Choosing N-representability conditions beyond P, Q and G: 7 electrons in 6 orbitals of Cu(NH₂)Cl₂⁻ with its N–H4 bond stretched to 1.70 Å

Cu(NH₂)Cl₂⁻, trigonal planar at the metal, with its N–H4 bond stretched from 1.02 to 1.70 Å. We keep 7 electrons in 6 atom-centred combinations of ROHF/def2-SVP orbitals of the doublet, and freeze the other 66. They are 1 = sp(N), 2 = p(N→H4), 3 = s(H4), 4 = pz(N), 5 = dyz(Cu), 6 = s(Cu).

H = Σ h_pq E_pq + ½ Σ (pq|rs)(E_pq E_rs − δ_qr E_ps), where E_pq = a_p†a_q + b_p†b_q, and a and b annihilate up and down electrons. Our bounds are for this finite model, defined by these rounded integrals, with h_pq = h_qp, (pq|rs) = (qp|rs) = (rs|pq) and all others zero. Repulsion integrals under 2 were replaced by their mean field. All energies are in millihartree.
h11 = −3496, h22 = −3164, h33 = −1916, h44 = −2990, h55 = −2315, h66 = −1397, h12 = −88, h13 = −75, h16 = −281, h23 = −49, h26 = −3, h36 = −19, h45 = −60
(11|11) = 765, (11|22) = 626, (11|33) = 276, (11|44) = 606, (11|55) = 344, (11|66) = 271, (22|22) = 739, (22|33) = 344, (22|44) = 603, (22|55) = 270, (22|66) = 232, (33|33) = 653, (33|44) = 284, (33|55) = 167, (33|66) = 160, (44|44) = 629, (44|55) = 278, (44|66) = 238, (55|55) = 1058, (55|66) = 357, (66|66) = 271
(12|12) = 83, (13|13) = 2, (14|14) = 90, (15|15) = 2, (16|16) = 10, (23|23) = 10, (24|24) = 39, (26|26) = 5, (34|34) = 2, (45|45) = 3, (46|46) = 7, (56|56) = 6
(11|12) = −13, (11|13) = 11, (11|16) = 20, (11|23) = −29, (11|26) = 3, (11|36) = −2, (11|45) = 10, (22|12) = 43, (22|13) = 8, (22|16) = 15, (22|23) = −25, (22|26) = 18, (22|45) = 6, (33|12) = 40, (33|13) = −6, (33|16) = 13, (33|23) = −8, (33|26) = 14, (33|36) = −4, (33|45) = 2, (44|12) = 7, (44|13) = 9, (44|16) = 19, (44|23) = −22, (44|26) = 9, (44|45) = 7, (55|12) = −28, (55|13) = 5, (55|16) = 17, (55|23) = −5, (55|26) = −15, (55|36) = −7, (55|45) = −34, (66|12) = −12, (66|13) = 4, (66|16) = 7, (66|23) = −3, (66|26) = −7, (66|36) = −2, (66|45) = −2
(12|13) = −7, (12|16) = −2, (12|23) = 5, (12|26) = 8, (12|36) = 3, (14|15) = 6, (14|24) = 17, (14|25) = −2, (14|34) = 2, (14|46) = 12, (14|56) = 5, (15|46) = 2, (16|26) = −2, (16|45) = 2, (24|46) = 3, (46|56) = 3

How cheaply can we bound the energy E of the lowest doublet to within 0.15? The variational 2-RDM (two-electron reduced density matrix) lower bound, or bootstrap, is a semidefinite program. Its unknowns are the one- and two-body moments (expectation values), and it minimizes ⟨H⟩ under conditions that the true state meets. The moments that it finds, the minimizer, need not be those of any state. They can be taken real, and averaged over spin rotations and the changes of orbitals' signs that leave H unchanged. For an open shell, averaging over rotations makes the program smaller but the bound weaker. We start with the sum rules ⟨N⟩ = 7, ⟨E_pq N⟩ = 7⟨E_pq⟩ and ⟨S²⟩ = ¾, and with ⟨O†O⟩ ≥ 0 for every O that removes two electrons (the P condition), adds two (Q) or moves one (G). At each step we try further conditions, going on to larger ones, up to a limit, if none gains much. We shortlist them by their results, and from that list keep the cheapest that meets the target, or else the cheapest that gains at least half as much as the best.

For orbital 1, say, α1 = a1†a1, β1 = b1†b1, α1′ = 1 − α1, n1 = E11, m1 = 2 − n1, q1 = n1 − 1, S1 is its spin, and z1 and s1 project on zero and single occupation. A configuration lists the number of electrons in each orbital. The upper bound comes from a trial state, here the lowest doublet eigenvector, at −11589.204. Its main configurations, with their weights rounded down, are 211210 57.3%, 202210 13.1%, 111211 12.0%, 220210 8.2%, 211120 2.6%, 120211 2.4%. Numbers are computed in floating point unless they are called proved. Proved bounds are rounded outwards. Unproved energies and gains can be off by 1 in their last digit, as we round them so that they add up. Working uses the printed numbers, an expectation value given without working uses the unrounded moments, and a 0 may be a small number rounded.

Step 1. P, Q and G give −11591.461, which leaves a gap of 2.257. We show a few of the moments, rounded, in units of 10⁻⁴. We mostly pick ones that differ a lot from the trial state's, or that a test below depends on.
moment | meaning | trial state | minimizer
q5 | excess electrons in dyz(Cu) | 397 | 450
m1q5 | holes in sp(N) times excess electrons in dyz(Cu) | 47 | 17
S1·S5 | spin correlation of sp(N) and dyz(Cu) | −2 | −71
S2·S5 | spin correlation of p(N→H4) and dyz(Cu) | 26 | 300
S3·S5 | spin correlation of s(H4) and dyz(Cu) | −27 | −264
E54 | an electron from pz(N) to dyz(Cu) | 1928 | 2062
E24² | a pair from pz(N) to p(N→H4) | −203 | −304
Against the trial state, the minimizer changes the terms of H that move no electrons by −0.30. Among the others, it saves most on moving an electron from pz(N) to dyz(Cu) (−1.66).

Erdahl's T1 condition is ⟨O†O + OO†⟩ ≥ 0 for any sum O of products of three annihilators. The three-body terms cancel. T2 is like T1, but for products of a creator followed by two annihilators. The negative eigenvalues of the whole T1 matrix, over spin orbitals, add up to −464 in those units, with most weight on products of the orbitals 235 (20%), 156 (9%), 233 (7%) and 234 (7%). Those of T2 add up to −2284, led by 5†23 (4%), 2†23 (4%), 2†16 (3%) and 2†25 (3%).

To find the numbered tests, we scan thousands of simple inequalities at the minimizer, and pick a few that it breaks, favouring short ones with a large estimated gain. For contrast, we sometimes add one that it meets.

(1) This tests the amplitude for moving an electron from sp(N) to s(Cu) with the T2 operators u = E15a5 and v = E65a5, writing (u,v) for ⟨u†v + vu†⟩.
(u,u) = ⟨½ − ½ q5 − ½ s5 + ½ m1q5⟩ = 5000 − ½(450) − ½(9549) + ½(17) = 9
(v,v) = ⟨½ + ½ q5 − ½ s5 − ½ q5n6⟩ = 5000 + ½(450) − ½(9549) − ½(8) = 446.5
(u,v) = ⟨−½ E61q5⟩ = −½(189) = −94.5
For O = 5u + v, (O,O) = 25(9) + 446.5 + 10(−94.5) = −273.5, which is impossible. The trial state gives 51. Mixing in 273.5/324.5 ≈ 84% of the trial state would repair it, so alone it can close at most that much of the gap.

T2′ extends T2 by letting each of its two squares add its own single annihilators, on any of the same orbitals, to O. Braces limit O to some orbitals. Three sets in braces give the orbitals for each of O's three factors. Doublet or quartet limits O to that spin. We can ask that a few orbitals have a positive reduced density matrix, with only the electron numbers and spins that the other orbitals can complete. Its higher moments are new unknowns, shared with any other condition on those orbitals. The stability condition is ⟨[O†, [H, O]]⟩ ≥ 0 for every combination O of the E_pq, which keeps N and S and so can't lower the energy.
A condition's cost is its number of Lagrange multipliers: one for an equation or inequality, and r(r + 1)/2 for each spin block with r rows, which makes 2034 for P, Q and G. Its least eigenvalue is that of its matrix at the current minimizer, in the moments' units, with a row for each distinct product of operators. Its gain is the rise in the bound when we add it and solve again. A density matrix has a row for each allowed state. Higher moments are chosen to make the least eigenvalue as large as possible, even where kept conditions share them.
To search for good orbitals for a type of condition, we estimate the gains of many choices, solve with up to three of the most promising, and list the best. Other candidates may just take the orbitals of a numbered test. In all we solve with 19 conditions, and list 9.
condition | cost | least eigenvalue | gain
(1) alone | 1 | – | 0.105
T2 on {1,6}†{5}{5} | 3 | −11 | 0.107
quartet T1 on {1,2,4,5,6} | 55 | −8.2 | 0.039
T2′ on {4,5} | 81 | −9.9 | 0.018
density matrix of {1,2,6} | 104 | −0.88 | 0.392
T1 on {1,4,5,6} | 220 | −18 | 0.496
density matrices of all pairs | 225 | −2.5 | 0.030
T2 on {1,2,6} | 423 | −7.0 | 0.185
stability condition | 666 | – | 0.000
Nothing comes from the stability condition, since P, Q and G are the same in any orbitals, so that no rotation of the minimizer can lower its energy. We keep the density matrix of {1,2,6}, and the gap falls to 1.865.

Step 2.
moment | meaning | trial state | minimizer
S2·S5 | spin correlation of p(N→H4) and dyz(Cu) | 26 | 271
S3·S5 | spin correlation of s(H4) and dyz(Cu) | −27 | −246
S4·S5 | spin correlation of pz(N) and dyz(Cu) | 0 | −48
E54 | an electron from pz(N) to dyz(Cu) | 1928 | 2058
E54n5 | an electron from pz(N) to dyz(Cu), times electrons in dyz(Cu) | 1928 | 2063

The negative eigenvalues of T1 add up to −383, led by 235 (16%), 156 (11%), 233 (8%) and 234 (8%). Those of T2 add up to −1672, led by 5†23 (5%), 2†23 (4%), 2†25 (3%) and 4†45 (3%).

(2) This tests the amplitude for moving an electron from pz(N) to dyz(Cu) with the T2 operators u = b4†a4a5 and v = b5†a4a5.
(u,u) = ⟨α4β4′α5 + α4′β4α5′⟩ = ⟨½ m4 − z4 + ⅔ S4·S5⟩ = ½(523) − 16 + ⅔(−48) = 213.5
(v,v) = ⟨α4α5β5′ + α4′α5′β5⟩ = ⟨½ s5 + ⅔ S4·S5⟩ = ½(9550) + ⅔(−48) = 4743
(u,v) = ⟨b5†b4α4′ − b5†b4α5⟩ = ⟨−½ E54n5 + ½ E54m4⟩ = −½(2063) + ½(9) = −1027
For O = 14u + 3v, (O,O) = 196(213.5) + 9(4743) + 84(−1027) = −1735, which is impossible. The trial state gives 1119.

We solve with 16 conditions, and list 8.
condition | cost | least eigenvalue | gain
(2) with any coefficients | 3 | −8.7 | 0.014
(2) for every choice of orbitals | 30 | – | 0.014
T1 on {1,5,6} | 37 | −12 | 0.198
T2 on {4,5} | 39 | −8.7 | 0.014
T2′ on {4,5} | 81 | −8.7 | 0.014
density matrix of {4,5,6} | 104 | −0.95 | 0.215
quartet T1 | 210 | −9.6 | 0.064
T1 on {1,4,5,6} | 220 | −14 | 0.326
We keep T1 on {1,5,6}, and the gap falls to 1.667.

Step 3.
moment | meaning | trial state | minimizer
S2·S4 | spin correlation of p(N→H4) and pz(N) | 15 | 61
S2·S5 | spin correlation of p(N→H4) and dyz(Cu) | 26 | 316
S3·S5 | spin correlation of s(H4) and dyz(Cu) | −27 | −325
E54 | an electron from pz(N) to dyz(Cu) | 1928 | 2042
E61 | an electron from sp(N) to s(Cu) | 5619 | 5632

The negative eigenvalues of T1 add up to −384, led by 235 (16%), 146 (8%), 156 (8%) and 233 (7%). Those of T2 add up to −1615, led by 5†23 (5%), 2†23 (4%), 2†25 (4%) and 3†23 (3%).

(3) W = 5 S2·S3 − 3 S2·S5 vanishes unless p(N→H4) has an unpaired electron. If only orbital 3 has one too, W ≥ −15/4, and if only 5 has, W ≥ −¾. If both have, W is ½ in the quartet and −4 or 3 in the doublets. So W ≥ −4 s2.
⟨4 s2 + 5 S2·S3 − 3 S2·S5⟩ = 4(7291) + 5(−5440) − 3(316) = 1016, so it holds. The trial state gives 1794.

We solve with 25 conditions, and list 11.
condition | cost | least eigenvalue | gain
T1 on {2,4,5} | 37 | −4.8 | 0.030
T2′ on {4,5} | 81 | −3.9 | 0.003
density matrix of {2,3,5} | 104 | −4.5 | 0.006
density matrix of {1,2,3} | 104 | −0.98 | 0.299
quartet T1 | 210 | −9.3 | 0.105
T1 on {1,4,5,6} | 220 | −6.3 | 0.128
T2 on {2,4,5} | 423 | −5.5 | 0.028
T2′ on {2,4,5} | 606 | −5.5 | 0.046
stability condition | 666 | – | 0.000
T1 on {1,2,3,4,6} | 875 | −20 | 0.581
T2 on {1,2,6}†{1,2,3}{2,3,6} | 1074 | −12 | 0.356
The last addition has raised the gain of quartet T1 from 0.064 to 0.105. We keep the density matrix of {1,2,3}, and the gap falls to 1.368.

Step 4.
moment | meaning | trial state | minimizer
S2·S5 | spin correlation of p(N→H4) and dyz(Cu) | 26 | 180
S3·S5 | spin correlation of s(H4) and dyz(Cu) | −27 | −183
S4·S5 | spin correlation of pz(N) and dyz(Cu) | 0 | −45
E54 | an electron from pz(N) to dyz(Cu) | 1928 | 2045
E54n5 | an electron from pz(N) to dyz(Cu), times electrons in dyz(Cu) | 1928 | 2043
Against the trial state, the minimizer changes the terms of H that move no electrons by −0.08. Among the others, it saves most on moving an electron from pz(N) to dyz(Cu) (−1.41).

The negative eigenvalues of T1 add up to −380, led by 235 (21%), 335 (8%), 225 (8%) and 156 (6%). Those of T2 add up to −1439, led by 5†23 (7%), 2†25 (6%), 3†35 (5%) and 2†35 (5%).

(4) This tests the amplitude for moving an electron from pz(N) to dyz(Cu) with the T2 operators u = b4†a4a5, v = b5†a4a5, w = b3†a2a4 and x = b2†a3a4.
(u,u) = ⟨α4β4′α5 + α4′β4α5′⟩ = ⟨½ m4 − z4 + ⅔ S4·S5⟩ = 208
(v,v) = ⟨α4α5β5′ + α4′α5′β5⟩ = ⟨½ s5 + ⅔ S4·S5⟩ = 4751
(w,w) = ⟨α2β3′α4 + α2′β3α4′⟩ = ⟨¼ + ¼ q2 − ¼ q3 − ¼ q2q3 − ¼ q2m4 + ¼ q3m4 + ⅓ S2·S3 + ⅓ S2·S4 + ⅓ S3·S4⟩ = 1123
(x,x) = ⟨β2′α3α4 + β2α3′α4′⟩ = ⟨¼ − ¼ q2 + ¼ q3 − ¼ q2q3 + ¼ q2m4 − ¼ q3m4 + ⅓ S2·S3 + ⅓ S2·S4 + ⅓ S3·S4⟩ = 1571
(u,v) = ⟨b5†b4α4′ − b5†b4α5⟩ = ⟨−½ E54n5 + ½ E54m4⟩ = −1015
(u,w) = ⟨a5†b3†b4a2⟩ = ⟨⅙ E32E54 + ⅓ E52E34⟩ = −32
(u,x) = ⟨a5†b2†b4a3⟩ = ⟨⅙ E23E54 + ⅓ E53E24⟩ = 48
(v,w) = ⟨a5†b3†b5a2⟩ = ⟨⅙ E32 + ⅙ E32q5 + ⅓ E52E35⟩ = −57
(v,x) = ⟨a3†b5†b2a5⟩ = ⟨⅙ E32 + ⅙ E32q5 + ⅓ E52E35⟩ = −57
(w,x) = ⟨−a3†b3†b2a2⟩ = ⟨−½ E32²⟩ = −1288
For O = 19u + 4v + 3w + 2x, (O,O) = 361(208) + 16(4751) + 9(1123) + 4(1571) + 152(−1015) + 114(−32) + 76(48) + 24(−57) + 16(−57) + 12(−1288) = −4521, which is impossible. The trial state gives 2389.

We solve with 19 conditions, and list 10.
condition | cost | least eigenvalue | gain
(4) with any coefficients | 10 | −12 | 0.027
T2 on {4,5} | 39 | −8.3 | 0.014
density matrix of {2,4,5} | 104 | −1.2 | 0.246
quartet T1 | 210 | −5.6 | 0.061
T2′ on {2,4,5} | 606 | −9.7 | 0.077
stability condition | 666 | – | 0.000
T1 on {1,2,3,4,6} | 875 | −14 | 0.367
density matrices of {2,3,4,5} and {2,4,5,6} | 1692 | −2.7 | 0.575
quartet T2 on {1,2,3,4,5,6}†{1,3,6}{2,3,4,5,6} | 2628 | −10 | 0.237
all of T1 | 2695 | −79 | 0.728
The last addition has raised the gain of T2′ on {2,4,5} from 0.046 to 0.077. We keep T1 on {1,2,3,4,6}, and the gap falls to 1.001.

Step 5.
moment | meaning | trial state | minimizer
S2·S5 | spin correlation of p(N→H4) and dyz(Cu) | 26 | 150
S3·S5 | spin correlation of s(H4) and dyz(Cu) | −27 | −142
E21 | an electron from sp(N) to p(N→H4) | 149 | 152
E54 | an electron from pz(N) to dyz(Cu) | 1928 | 2023
E52E35 | electrons from p(N→H4) to dyz(Cu) and from dyz(Cu) to s(H4) | −4557 | −4781

The negative eigenvalues of T1 add up to −399, led by 235 (33%), 225 (13%), 335 (13%) and 156 (4%). Those of T2 add up to −1537, led by 2†25 (9%), 3†35 (9%), 5†23 (9%) and 2†35 (8%).

(5) This tests the amplitude for moving a pair from p(N→H4) to s(H4) with the T2 operators u = E52a2, v = E52a3, w = E53a2 and x = E53a3.
(u,u) = ⟨½ − ½ s2 − ½ q2q5⟩ = 1331
(v,v) = ⟨½ + ½ q2q3 − ½ q2q5 − ½ q3q5 − 2 S2·S5⟩ = 3377
(w,w) = ⟨½ + ½ q2q3 − ½ q2q5 − ½ q3q5 − 2 S3·S5⟩ = 3962
(x,x) = ⟨½ − ½ s3 − ½ q3q5⟩ = 1371
(u,v) = ⟨−½ E32m2 − ½ E32q5 − ½ E52E35⟩ = −117
(u,w) = ⟨½ E32 − ½ E32m2 + ½ E52E35⟩ = −363
(u,x) = ⟨½ E32²⟩ = 1293
(v,w) = ⟨−¼ − ¼ q2q3 + ¼ q2q5 + ¼ q3q5 − S2·S3 + S2·S5 + S3·S5⟩ = 3613
(v,x) = ⟨½ E32n3 + ½ E52E35⟩ = −50
(w,x) = ⟨−½ E32 + ½ E32n3 − ½ E32q5 − ½ E52E35⟩ = 196
For O = u − v + w − x, (O,O) = 1331 + 3377 + 3962 + 1371 − 2(−117) + 2(−363) − 2(1293) − 2(3613) + 2(−50) − 2(196) = −755, which is impossible. The trial state gives 191.

We solve with 8 conditions, and list 4.
condition | cost | least eigenvalue | gain
(5) for every choice of orbitals | 60 | – | 0.005
T2′ on {2,4,5} | 606 | −6.6 | 0.097
T2 on {2,3,4,5} | 2380 | −152 | 0.244
all of T1 | 2695 | −127 | 0.361
We keep T2 on {2,3,4,5}, and the gap falls to 0.757.

Step 6.
moment | meaning | trial state | minimizer
S2·S5 | spin correlation of p(N→H4) and dyz(Cu) | 26 | 171
S3·S5 | spin correlation of s(H4) and dyz(Cu) | −27 | −169
S5·S6 | spin correlation of dyz(Cu) and s(Cu) | 2 | 19
E21 | an electron from sp(N) to p(N→H4) | 149 | 154
E54 | an electron from pz(N) to dyz(Cu) | 1928 | 2001

The negative eigenvalues of T1 add up to −81, led by 156 (15%), 235 (8%), 146 (8%) and 155 (7%). Those of T2 add up to −525, led by 2†23 (4%), 5†16 (3%), 2†25 (3%) and 3†23 (3%).

We solve with 12 conditions, and list 8.
condition | cost | least eigenvalue | gain
density matrix of {1,2,3,6} | 846 | −0.08 | 0.191
T2 on {1,2,3,6} | 2380 | −2.9 | 0.063
all of T1 | 2695 | −7.9 | 0.128
quartet T2 | 4095 | −5.8 | 0.156
T2 on {1,2,3,5,6}†{1,2,3}{1,2,3,4,6} | 6600 | −11 | 0.166
T2 on {1,2,3,5,6} | 9150 | −13 | 0.129
all of T2 | 27531 | −18 | 0.579
all of T2′ | 30201 | −21 | 0.688
We keep all of T2′, and the gap falls to 0.069.

These six additions cost 33701, and meet the target. Leaving out each addition in turn would lose 0.000, 0.004, 0.000, 0.010, 0.000 and 0.688. So T2 on {2,3,4,5}, the costliest that the target can spare, could now be dropped, which would save 2380 and leave a gap of 0.069. For comparison, P, Q and G would leave 0.788 with all of T1 at a cost of 2695, or 0.082 with all of T2′ at a cost of 30201.

For the member of the multiplet with Sz = S, which S₊ annihilates, instead of the average over rotations, P, Q and G alone would cost 5772 and leave an energy gap of 1.580.

For the conditions that we kept, the Lagrange multipliers write H as a constant plus terms with nonnegative expectation values (a sum-of-squares certificate, too long to print). Rounding them and the trial state, checking in exact arithmetic and rounding the result outwards proves −11589.274 ≤ E ≤ −11589.204.
Evaluating the certificate in the trial state shows where the remaining gap is, rounded so as to add up: 0.002 in Q, 0.002 in G, 0.005 in T1 on {1,5,6}, 0.002 in T1 on {1,2,3,4,6} and 0.058 in all of T2′. The other conditions have under 0.001 each.